Consistent marginals for the spin-½ Heisenberg sawtooth chain with a Dzyaloshinskii–Moriya term

Each cell n ∈ ℤ has spins aₙ and bₙ of length ½ (ħ = 1), and

H = Σₙ [aₙ·bₙ + bₙ·aₙ₊₁ + 1.5 aₙ·aₙ₊₁ + 0.25 (aᶻₙbˣₙ − aˣₙbᶻₙ + bᶻₙaˣₙ₊₁ − bˣₙaᶻₙ₊₁)].

Bound the ground-state energy per cell, e, by requiring a cluster's density matrix to look translation invariant.

Gaps and percentages come from the printed, rounded numbers, unless stated otherwise.

On the consecutive sites a₁, b₁, a₂, b₂, a₃, b₃, a₄ (written a₁…a₄), sharing each term equally among its copies gives

K = (1/3) (a₁·b₁ + a₂·b₂ + a₃·b₃ + b₁·a₂ + b₂·a₃ + b₃·a₄) + (1/2) (a₁·a₂ + a₂·a₃ + a₃·a₄) + (1/12) (aᶻ₁bˣ₁ − aˣ₁bᶻ₁ + aᶻ₂bˣ₂ − aˣ₂bᶻ₂ + aᶻ₃bˣ₃ − aˣ₃bᶻ₃ + bᶻ₁aˣ₂ − bˣ₁aᶻ₂ + bᶻ₂aˣ₃ − bˣ₂aᶻ₃ + bᶻ₃aˣ₄ − bˣ₃aᶻ₄),

whose translates add up to H. The lowest of the 128 levels of K is −0.98871. So e ≥ −0.9888 (bounds are verified and rounded outwards). Averaged over translations, the true state has the same reduced density matrix (marginal) on a₁…a₃ and a₂…a₄, and minimizing ⟨K⟩ under that condition raises the bound to −0.9231. To see what matters, each row below requires one more operator to have the same mean on all its copies in the cluster. Each was picked for its gain and simplicity, from up to 13 tried at that step.

operator | copies' means in the previous optimal density matrix | e ≥ | part of the full gain so far | lost if only this row is dropped (from unrounded values)
aₙ·bₙ | −0.38, −0.18, 0.06 | −0.9728 | 24% | 12%
aₙ·aₙ₊₁ | −0.55, −0.21, −0.33 | −0.9561 | 50% | 29%
aᶻₙbˣₙ − aˣₙbᶻₙ | −0.32, −0.21, −0.23 | −0.9483 | 62% | 19%
bᶻₙaˣₙ₊₁ − bˣₙaᶻₙ₊₁ | −0.19, −0.22, −0.31 | −0.9376 | 78% | 23%
bₙ·aₙ₊₁ | −0.21, −0.16, −0.25 | −0.9310 | 88% | 12%
aʸₙbʸₙ | −0.041, −0.062, −0.073 | −0.9282 | 92% | 4%

The multipliers of these conditions add terms that cancel between translates. Rounded, they give the certificate

K′ = 0.18 a₁·b₁ + 0.44 a₂·b₂ + 0.38 a₃·b₃ + 0.34 b₁·a₂ + 0.46 b₂·a₃ + 0.2 b₃·a₄ + 0.38 a₁·a₂ + 0.74 a₂·a₃ + 0.38 a₃·a₄ − 0.12 (aᶻ₁bˣ₁ − aˣ₁bᶻ₁) + 0.11 (aᶻ₂bˣ₂ − aˣ₂bᶻ₂) + 0.26 (aᶻ₃bˣ₃ − aˣ₃bᶻ₃) + 0.24 (bᶻ₁aˣ₂ − bˣ₁aᶻ₂) + 0.13 (bᶻ₂aˣ₃ − bˣ₂aᶻ₃) − 0.12 (bᶻ₃aˣ₄ − bˣ₃aᶻ₄) + 0.12 aʸ₁bʸ₁ + 0.06 aʸ₂bʸ₂ − 0.18 aʸ₃bʸ₃.

The lowest of the 128 levels of K′ is −0.9301. So e ≥ −0.9301. The last row's −0.9282 uses the multipliers before rounding, and the full −0.9231 uses all the conditions, in separate certificates.

Matrix-product states of bond dimension χ give e ≤ −0.833 (χ = 2), −0.876 (χ = 4), −0.890 (χ = 8), −0.894 (χ = 16) and −0.895 (χ = 32). The best product state found has −0.577, so the correlation energy is about 0.318. The table's three lower bounds impose no condition, equal means for the terms of H, and equal marginals. The gap from the third to −0.895 is given relative to the correlation energy.

best cluster tried of each length | states | no condition | terms of H | marginals | gap | time
a₁b₁a₂ | 8 | −1.169 | −1.169 | −1.169 | 86% | 0.4 s
a₁…b₂ | 16 | −1.279 | −1.169 | −1.169 | 86% | 0.02 s
a₁…a₃ | 32 | −1.036 | −0.955 | −0.955 | 19% | 0.03 s
a₁…b₃ | 64 | −1.107 | −0.955 | −0.951 | 18% | 0.07 s
a₁…a₄ | 128 | −0.9888 | −0.931 | −0.9231 | 8.8% | 0.4 s
a₁…b₄ | 256 | −1.043 | −0.931 | −0.921 | 8.2% | 6 s

Hence −0.921 ≤ e ≤ −0.895. The lower bound comes from the marginals on a₁…b₄, by a separate certificate that is not printed. On a₁…b₄, operators outside H close 28% of the gap left at −0.931.

uncertified mean | optimum on 7 spins | on 8 | trial state
aₙ·bₙ | −0.170 | −0.177 | −0.177
bₙ·aₙ₊₁ | −0.170 | −0.177 | −0.186
aₙ·aₙ₊₁ | −0.313 | −0.296 | −0.277
aᶻₙbˣₙ − aˣₙbᶻₙ | −0.229 | −0.244 | −0.234
bᶻₙaˣₙ₊₁ − bˣₙaᶻₙ₊₁ | −0.229 | −0.244 | −0.235
aʸₙbʸₙ | −0.064 | −0.066 | −0.066

The optimum has entropy 1.48 bits on a₁…a₄ but 2.06 on a₁…a₃, a drop that no translation-invariant state can have. On a₁…b₄ the drop is 1.6 bits.

With coefficient g on O = aᶻₙbˣₙ − aˣₙbᶻₙ + bᶻₙaˣₙ₊₁ − bˣₙaᶻₙ₊₁, equal marginals within a₁…a₄ and freshly optimized trial states with χ ≤ 16 give:

g | e ≥ | e ≤ | product state | gap | ⟨O⟩ at the optimum | in the trial state
0.125 | −0.875 | −0.841 | −0.517 | 10% | −0.290 | −0.354
0.25 | −0.9231 | −0.894 | −0.577 | 9.2% | −0.457 | −0.470
0.375 | −0.985 | −0.956 | −0.636 | 9.1% | −0.522 | −0.510
0.5 | −1.053 | −1.021 | −0.696 | 9.8% | −0.551 | −0.533
0.75 | −1.194 | −1.158 | −0.816 | 11% | −0.579 | −0.560